Band minimum with Raman-type spin–orbit coupling, in a hexagonal lattice with plane group p6mm

A spin-½ particle in the infinite plane has H = p² + p₁σy + 0.4 σz + V, where p₁ and p₂ are the components of −i∇ along ∇x and across it (on the side of ∇y), and

V = C₁
C₁ = cos(3x − 2y) + cos(3x − y) + cos(2x − 3y) + cos(2x + y) + cos(x − 3y) + cos(x + 2y)

The coordinates are the phases bᵢ·r of the cell's reciprocal basis, so ∇² = ∂x² + ∂x∂y + ∂y², with energies in units of ħ²b₁²/2m. Reciprocal vectors G = (h, j) have integer entries, and |G|² = h² + hj + j². Bound its least energy E₁ over all Bloch vectors.

Bounds are rounded outwards (lower ones down, upper ones up), and squared distances are rounded up. Percentages come from the printed numbers.

Term by term V ≥ −(1×6) = −6, and subdividing the cell proves V ≥ v = −3.01. First bound E₀, the least energy of p² + V, whose eigenfunction is positive and so fully symmetric.

function | t = p² | mean square
f₁ = 1 | 0 | 1
f₂ = cos x + cos y + cos(x − y) | 1 | 3/2
f₃ = cos(2x − y) + cos(x − 2y) + cos(x + y) | 3 | 3/2
f₄ = cos(3x − 2y) + cos(3x − y) + cos(2x − 3y) + cos(2x + y) + cos(x − 3y) + cos(x + 2y) | 7 | 3
f₅ = cos(4x − 2y) + cos(2x − 4y) + cos(2x + 2y) | 12 | 3/2
f₆ = cos 4x + cos 4y + cos(4x − 4y) | 16 | 3/2
f₇ = cos(5x − 4y) + cos(5x − y) + cos(4x − 5y) + cos(4x + y) + cos(x − 5y) + cos(x + 4y) | 21 | 3
f₈ = cos 5x + cos 5y + cos(5x − 5y) | 25 | 3/2
f₉ = cos(6x − 3y) + cos(3x − 6y) + cos(3x + 3y) | 27 | 3/2
f₁₀ = cos(6x − 4y) + cos(6x − 2y) + cos(4x − 6y) + cos(4x + 2y) + cos(2x − 6y) + cos(2x + 4y) | 28 | 3

C₁f₁ = f₄
Vf₁ = f₄
C₁f₄ = 3 f₁ + f₂ + f₃ + f₄ + f₅ + f₆ + f₇ + f₈ + f₉ + (1/2) f₁₀
Vf₄ = 3 f₁ + f₂ + f₃ + f₄ + f₅ + f₆ + f₇ + f₈ + f₉ + 0.5 f₁₀

Orthogonal to f₁ and f₄, p² + V ≥ t + v ≥ 1 − 3.01 = −2.01. So E = −2.071 is a lower bound if the Schur complement of p² + V − E on f₁ and f₄ is nonnegative. Each other function lowers that by at most the product of its couplings over t + v − E, which leaves [[a, b], [b, c]], with
a = 2.071
c = 30.213 − 1.5/0.061 − 1.5/2.061 − 1.5/11.061 − 1.5/15.061 − 3/20.061 − 1.5/24.061 − 1.5/26.061 − 0.75/27.061 ≥ 4.3626
b = 3
As a > 0 and ac ≥ b², E₀ ≥ −2.071. From above, f₁ + u f₄ has energy (6 u + 24 u²)/(1 + 3 u²), and u = −0.12 gives E₀ ≤ −0.358. More functions give −0.3858 ≤ E₀ ≤ −0.3857.

Without V the least energy is min [p² − √(p² + 0.16)] = −0.41, so E₁ ≥ −3.420. Multiplying the minimizing spinor plane wave by that eigenfunction gives E₁ ≤ E₀ − 0.41 ≤ −0.795. Completing squares, H = (p₁ + 0.5σy)² + p₂² − 0.25 + 0.4σz + V. A gauge field, even a matrix one, can't bring the kinetic energy below that of the spinor's modulus, so this diamagnetic inequality gives E₁ ≥ E₀ − 0.25 − 0.4 ≥ −1.036. Or give a share s of p² to the spin terms and the rest to V, and add the two parts' least energies. These rows include the best of s = 0.1, 0.2, …, 0.9:

s | spin part ≥ | lattice part ≥ | E₁ ≥
0.3 | −0.882 | −0.533 | −1.415
0.5 | −0.580 | −0.711 | −1.291
0.7 | −0.470 | −1.019 | −1.489

V's symmetries that keep the two axes, with the spin turned to match and time reversed for each reflection, leave 1/4 of the zone, a quadrilateral with corners Γ = (0, 0), M = (1/2, 0), K = (1/3, 1/3) and K′ = (−1/3, 2/3). Keep 218 spinor waves, and use H ≥ p² − |p| − 3.41 on the rest, with |p| ≥ |G| − max |k|, in a Schur complement at energy 0.4, to get a lower matrix. Cut the domain into cells, and let μ be the lower matrix's least eigenvalue at k, which is at most the lowest band there. For any point c, μ − |k − c|² is concave in k, so its least value at the corners bounds the whole cell. With rounded entries, eight triangles give E₁ ≥ −0.853:

corners | μ there | c | squared distance to c | least difference
(−1/6, 1/3), (−1/12, 5/12), K′ | −0.758, −0.735, −0.765 | (−0.26, 0.51) | 0.024, 0.024, 0.019 | −0.784
(−1/6, 1/3), (1/6, 1/6), (−1/12, 5/12) | −0.758, −0.808, −0.735 | (0.1, 0.2) | 0.054, 0.004, 0.041 | −0.812
Γ, (1/6, 1/6), (−1/6, 1/3) | −0.818, −0.808, −0.758 | (0.07, 0.07) | 0.015, 0.029, 0.064 | −0.837
Γ, (1/4, 0), (1/6, 1/6) | −0.818, −0.825, −0.808 | (0.13, 0.02) | 0.020, 0.013, 0.029 | −0.838
(1/6, 1/6), (0, 1/2), K′ | −0.808, −0.724, −0.765 | (−0.04, 0.37) | 0.043, 0.024, 0.088 | −0.853
(1/6, 1/6), K, (0, 1/2) | −0.808, −0.765, −0.724 | (0.21, 0.21) | 0.006, 0.046, 0.068 | −0.814
(1/6, 1/6), M, K | −0.808, −0.825, −0.765 | (0.37, 0.07) | 0.032, 0.013, 0.062 | −0.840
(1/4, 0), M, (1/6, 1/6) | −0.825, −0.825, −0.808 | (0.37, 0.02) | 0.018, 0.015, 0.034 | −0.843

Ritz's value at (3/8, 0), found by the bisection below, gives E₁ ≤ −0.82527. The slack is the distance to the best upper bound, as a share of E₀ − E₁ ≈ 0.440. Now bisect the worst cell repeatedly, each half keeping its parent's bound if that is better. Here the corner values and distances aren't rounded.

method | E₁ ≥ | slack | time
diamagnetic | −1.036 | 48% | –
sharing, s = 0.5 | −1.291 | 106% | –
two triangles | −0.897 | 16% | 0.1 s
eight triangles | −0.851 | 5.8% | 0.6 s
30 triangles | −0.82601 | 0.17% | 2.8 s
120 triangles | −0.82564 | 0.084% | 12 s

So −0.82564 ≤ E₁ ≤ −0.82527. At Γ the band is at least −0.8177, so the minimum isn't there. The spin terms gain between 1.07 and 1.08 times what they do without V. At other couplings:

spin–orbit terms times | E₀ − E₁ | without V | a near-best k
0.5 | [0.406, 0.407] | 0.400 | (0, 0)
1 | [0.439, 0.440] | 0.410 | (0.38, 0)
1.5 | [0.651, 0.652] | 0.634 | (0.32, 0)